Lattice gas on the square-hexagon-dodecagon lattice, with V₁, V₁′ and V₂

The infinite square-hexagon-dodecagon lattice has sites (1,−4), (3,−4), (4,−3), (4,−1), (−4,1), (3,1), (4,2), (−4,3), (1,3), (−3,4), (−1,4), (2,4), repeated with periods (5,5) and (−5,10), with metric R² = x² + xy + y². Each site has an occupation n = 0 or 1, and H = Σ V nᵢnⱼ, counting each pair once, with couplings labelled by symmetry class.

class | R² | example | pairs per site
1 | 3 | (3,1) to (4,2) | 1/2
1′ | 3 | (4,−1) to (3,1) | 1/2
2 | 4 | (3,1) to (1,3) | 1/2

Bound the least energy per site E₀ at each density θ from 0 to 1/2, for (V₁, V₁′, V₂) = (3, −1, −3) and (−4, 1, −1).

With spatial averages θ = ⟨n⟩ and P = ⟨nᵢnⱼ⟩, the energy per site is E = (1/2)V₁P₁ + (1/2)V₁′P₁′ + (1/2)V₂P₂. An inequality that holds in every state of a small cluster can be averaged over all the cluster's symmetry images. That makes it a linear constraint on these moments in any configuration, periodic or not. Below, a, b, c, … are the values on a cluster's sites, in order, and brackets give the classes of their pairs. Coexisting domains of two structures attain the chord between their points (θ, E). Kanamori's method proves a chord to be E₀ by writing E minus the chord as a sum of nonnegative terms.

For (3, −1, −3), E = (3/2)P₁ − (1/2)P₁′ − (3/2)P₂. A search of periodic cells suggests these structures, with moments (θ, P₁, P₁′, P₂):
I: the empty lattice; (0, 0, 0, 0); E = 0
II: particles only at (1,−4), (3,−4), (−1,−3), (4,−3), (−3,−1), (4,−1), (−4,1), (3,1), (−4,3), (1,3), (−3,4), (−1,4), with periods (15,0), (0,15) (36-site cell); (1/3, 0, 1/3, 1/3); E = −2/3
III: particles only at (6,1), (8,1), (4,2), (2,4), (1,6), (1,8), with periods (5,5), (−5,10) (12-site cell); (1/2, 0, 1/3, 1/2); E = −11/12

On the pair a (4,−1), b (3,1) [in class 1′], L₁ = ⟨a(1−b)⟩ = θ − P₁′ ≥ 0.
On (3,1), (1,3) [in class 2], L₂ = ⟨b(1−a)⟩ = θ − P₂ ≥ 0.
Chord I–II is exact, as E + 2θ = (1/2)L₁ + (3/2)L₂ + (3/2)P₁ ≥ 0.
On the regular hexagon a (3,1), b (4,−1), c (6,−2), d (7,−1), e (6,1), f (4,2) [bc, de, fa in class 1; ab, cd, ef in 1′], one of a = b, b ≠ c, c = d, d ≠ e, e = f, f ≠ a must fail. Their failure rates obey 3(2θ − 2P₁′) + 3(1 − 2θ + 2P₁) ≥ 1, or L₃ = 1 + 3P₁ − 3P₁′ ≥ 0.
Chord II–III is exact, as E − (−(3/2)θ − 1/6) = (3/2)L₂ + (1/6)L₃ + P₁ ≥ 0.

So at chemical potential μ the ground state has θ = 1/3 for −2 < μ < −3/2. A linear program at fixed θ also bounds E₀, starting from the range that the one-site moment leaves each term alone (Fréchet's inequalities). The table gives its bound at the θ of II and III as larger clusters are admitted, and the worst gap there, relative to the 19/24 by which III beats a random arrangement with the same θ, which has E = −1/8.

θ | 1/3 | 1/2 | gap
each term alone (Fréchet) | −2/3 | −1 | 11%
plus L on ≤ 6 sites | −2/3 | −11/12 | 0

For (−4, 1, −1), E = −2P₁ + (1/2)P₁′ − (1/2)P₂. The candidates are:
I: θ = 0, E = 0
IV: particles only at (4,−31), (9,−28), (1,−24), (1,−22), (4,−18), (4,−16), (2,−6), (4,−6), (−24,1), (−22,1), (6,1), (8,1), (−6,2), (−18,4), (−16,4), (−6,4), (1,6), (−29,8), (1,8), (−24,11), with periods (5,5), (−35,40) (60-site cell); (1/3, 1/3, 0, 1/3); E = −5/6
V: vacancies only where x − y ≡ 2, 13 mod 15 (12-site cell); (2/3, 2/3, 1/3, 2/3); E = −3/2

On (3,1), (4,2) [in class 1], L₄ = ⟨b(1−a)⟩ = θ − P₁ ≥ 0.
Chord I–IV is exact, as E + (5/2)θ = (1/2)L₂ + 2L₄ + (1/2)P₁′ ≥ 0.
On the regular hexagon a (3,1), b (4,2), c (6,1), d (7,−1), e (6,−2), f (4,−1) [ab, cd, ef in 1; bc, de, fa in 1′], one of a = b, b ≠ c, c = d, d ≠ e, e = f, f ≠ a must fail. Their failure rates obey 3(2θ − 2P₁) + 3(1 − 2θ + 2P₁′) ≥ 1, or L₅ = 1 − 3P₁ + 3P₁′ ≥ 0.
Chord IV–V is exact, as E − (−2θ − 1/6) = (1/2)L₂ + (3/2)L₄ + (1/6)L₅ ≥ 0.
So θ = 1/3 for −5/2 < μ < −2.

The searches whose results were kept took 0.02 s, with candidate clusters and inequalities already listed.